Ground-state bootstrap of a chain of quartic oscillators

On the whole of ℝ³, with ħ = 1, H = ½(p_x² + p_y² + p_z²) + V and
  V = 0.5(x² + y² + z²) + 0.25(x⁴ + y⁴ + z⁴) + 0.25(xy + yz).
Bound the ground energy E₀ on both sides.

Bounds, including derived ones, are rounded outwards (lower ones down, upper ones up). Widths, growth factors and percentages come from the printed numbers, and keep two significant digits.

Expanded, V = 0.25x⁴ + 0.25y⁴ + 0.25z⁴ + 0.5x² + 0.25xy + 0.5y² + 0.25yz + 0.5z². The ground state is invariant under (x, y, z) → (−x, −y, −z) and (x, z) → (z, x). The partial derivatives of V are
  V_x = x³ + x + 0.25y
  V_y = y³ + 0.25x + y + 0.25z
  V_z = z³ + 0.25y + z
Stationarity, ⟨[H, O]⟩ = 0, gives
  O = xp_x: ⟨p_x²⟩ = ⟨x⁴⟩ + ⟨x²⟩ + 0.25⟨xy⟩
  O = yp_y: ⟨p_y²⟩ = ⟨y⁴⟩ + 0.25⟨xy⟩ + ⟨y²⟩ + 0.25⟨yz⟩
  O = xp_y − yp_x: −⟨x³y⟩ + ⟨xy³⟩ + 0.25⟨x²⟩ + 0.25⟨xz⟩ − 0.25⟨y²⟩ = 0
  O = yp_z − zp_y: −⟨y³z⟩ + ⟨yz³⟩ − 0.25⟨xz⟩ + 0.25⟨y²⟩ − 0.25⟨z²⟩ = 0
So E₀ = ⟨ε⟩, with ε = 0.75x⁴ + 0.75y⁴ + 0.75z⁴ + x² + 0.5xy + y² + 0.5yz + z².

Every state has ⟨O†O⟩ ≥ 0, and the ground state also has ⟨O†[H, O]⟩ ≥ 0, as O cannot lower its energy. For O = ∂_x + W, with a polynomial W, these are ⟨P⟩ ≥ 0 and ⟨N⟩ ≥ 0, where
  P = xV_x + W² − W_x, N = ½V_xx − 2WV_x + 0.5|∇W|², and likewise in the other variables.

From below:
  O = ∂_x + 1.2x + 0.1y: P₁ = x⁴ + 2.44x² + 0.49xy + 0.01y² − 1.2
  O = ∂_y + 0.1x + 1.2y + 0.1z: P₂ = y⁴ + 0.01x² + 0.49xy + 0.02xz + 2.44y² + 0.49yz + 0.01z² − 1.2
  O = ∂_z + 0.1y + 1.2z: P₃ = z⁴ + 0.01y² + 0.49yz + 2.44z² − 1.2
  ε − 0.5P₁ − 0.5P₂ − 0.5P₃ = 0.25x⁴ + 0.25y⁴ + 0.25z⁴ − 0.225x² + 0.01xy − 0.01xz − 0.23y² + 0.01yz − 0.225z² + 1.8
This equals 1.625 + vᵀGv, where the positive pivots of G's Gaussian elimination show that it is a sum of squares:
  v = (z², yz, y², xz, xy, x², 1), G = [0.25, 0, −0.008, 0, −0.005, −0.008, −0.1125; 0, 0.016, 0, 0.005, −0.0048, −0.005, 0.005; −0.008, 0, 0.25, 0.0048, 0, −0.008, −0.115; 0, 0.005, 0.0048, 0.016, 0.005, 0, −0.005; −0.005, −0.0048, 0, 0.005, 0.016, 0, 0.005; −0.008, −0.005, −0.008, 0, 0, 0.25, −0.1125; −0.1125, 0.005, −0.115, −0.005, 0.005, −0.1125, 0.175], pivots ≈ 0.25, 0.016, 0.25, 0.014, 0.012, 0.25, 0.0069
Hence E₀ ≥ 1.625.

From above:
  O = ∂_x + 1.6x: N₄ = −3.2x⁴ − 1.7x² − 0.8xy + 1.78
  O = ∂_y + 1.6y: N₅ = −3.2y⁴ − 0.8xy − 1.7y² − 0.8yz + 1.78
  O = ∂_z + 1.6z: N₆ = −3.2z⁴ − 0.8yz − 1.7z² + 1.78
  −ε − 0.35N₄ − 0.34N₅ − 0.35N₆ = 0.37x⁴ + 0.338y⁴ + 0.37z⁴ − 0.405x² + 0.052xy − 0.422y² + 0.052yz − 0.405z² − 1.8512
This equals −2.28 + vᵀGv:
  v = (z², yz, y², xy, x², 1), G = [0.37, 0, −0.02, 0, 0, −0.2025; 0, 0.04, 0, 0, 0, 0.026; −0.02, 0, 0.338, 0, −0.02, −0.211; 0, 0, 0, 0.04, 0, 0.026; 0, 0, −0.02, 0, 0.37, −0.2025; −0.2025, 0.026, −0.211, 0.026, −0.2025, 0.4288], pivots ≈ 0.37, 0.040, 0.34, 0.040, 0.37, 0.012
Hence E₀ ≤ 2.28.

Give weight 1 to x, y and z and weight 2 to each momentum. Both conditions, for all O up to a total weight, and stationarity, for products of two such O, form a semidefinite program in the moments. Its least and greatest ⟨H⟩ bound E₀, and its duals are checked exactly. The width between the bounds is relative to the zero-point energy, E₀ − min V ≈ 1.86.

constraints | free moments | lower | upper | width | seconds
⟨V⟩ with position moments only | 13 | −0.0001 | none | — | 0.02
weight 2, without ⟨O†[H, O]⟩ ≥ 0 | 12 | 1.64 | none | — | 0.02
weight 2 (13 operators) | 12 | 1.64 | 2.21 | 0.31 | 0.04
weight 3 (32 operators) | 32 | 1.85619 | 1.872 | 0.0085 | 0.1
weight 4 (71 operators) | 65 | 1.8571406 | 1.85727 | 7.0×10⁻⁵ | 0.9
weight 5 (140 operators) | 129 | 1.85714347 | 1.85714354 | 3.8×10⁻⁸ | 7

Trial states give E₀ ≤ 1.8628 (Hartree product) and E₀ ≤ 1.85714348 (24 oscillator states a variable). The bootstrap's upper bound passes the first at weight 4.

With constraints left out at weight 4, each bound's distance from the opposite end of the best interval, [1.85714347, 1.85714348], grows by the factor in brackets:

restriction | lower | upper
no O above weight 2 mixes variables | 1.857126 (×6.1) | 1.85733 (×1.5)
no O above weight 2 mixes three variables | 1.8571406 (×1.0) | 1.85727 (×1.0)
⟨O†O⟩ only without momenta | 1.67 (×65000) | 1.887 (×240)
⟨O†[H, O]⟩ ≥ 0 only to weight 3, stationarity kept | 1.85619 (×330) | 1.872 (×120)
no O of weight 4 acts on x or z | 1.85651 (×220) | 1.8667 (×76)

The same constraints bound other means. The further columns are uncertified.

mean of | certified at weight 4 | a loose optimum at weight 2, without ⟨O†[H, O]⟩ ≥ 0 | Hartree product state
x² | [0.35645, 0.35664] | 0.42 | 0.35
y² | [0.35823, 0.35843] | 0.43 | 0.35
xy | [−0.02274, −0.02267] | −0.038 | 0 within 10⁻⁴
xz | [0.002117, 0.002183] | 0.0051 | 0 within 10⁻⁴
x⁴ | [0.35807, 0.35837] | 0.18 | 0.35
p_x² | [0.70903, 0.70915] | 0.59 | 0.71

The covariance of x and y is in [−0.02274, −0.02267], so they are anticorrelated. The variance of y is at least 0.358, so the dipole sum rule makes its polarizability at least 4 × 0.358² ≥ 0.512. A Gaussian with variances 0.35, 0.35 and 0.35 gives E₀ ≤ 1.8721, above the best upper bound by 0.80% of the zero-point energy.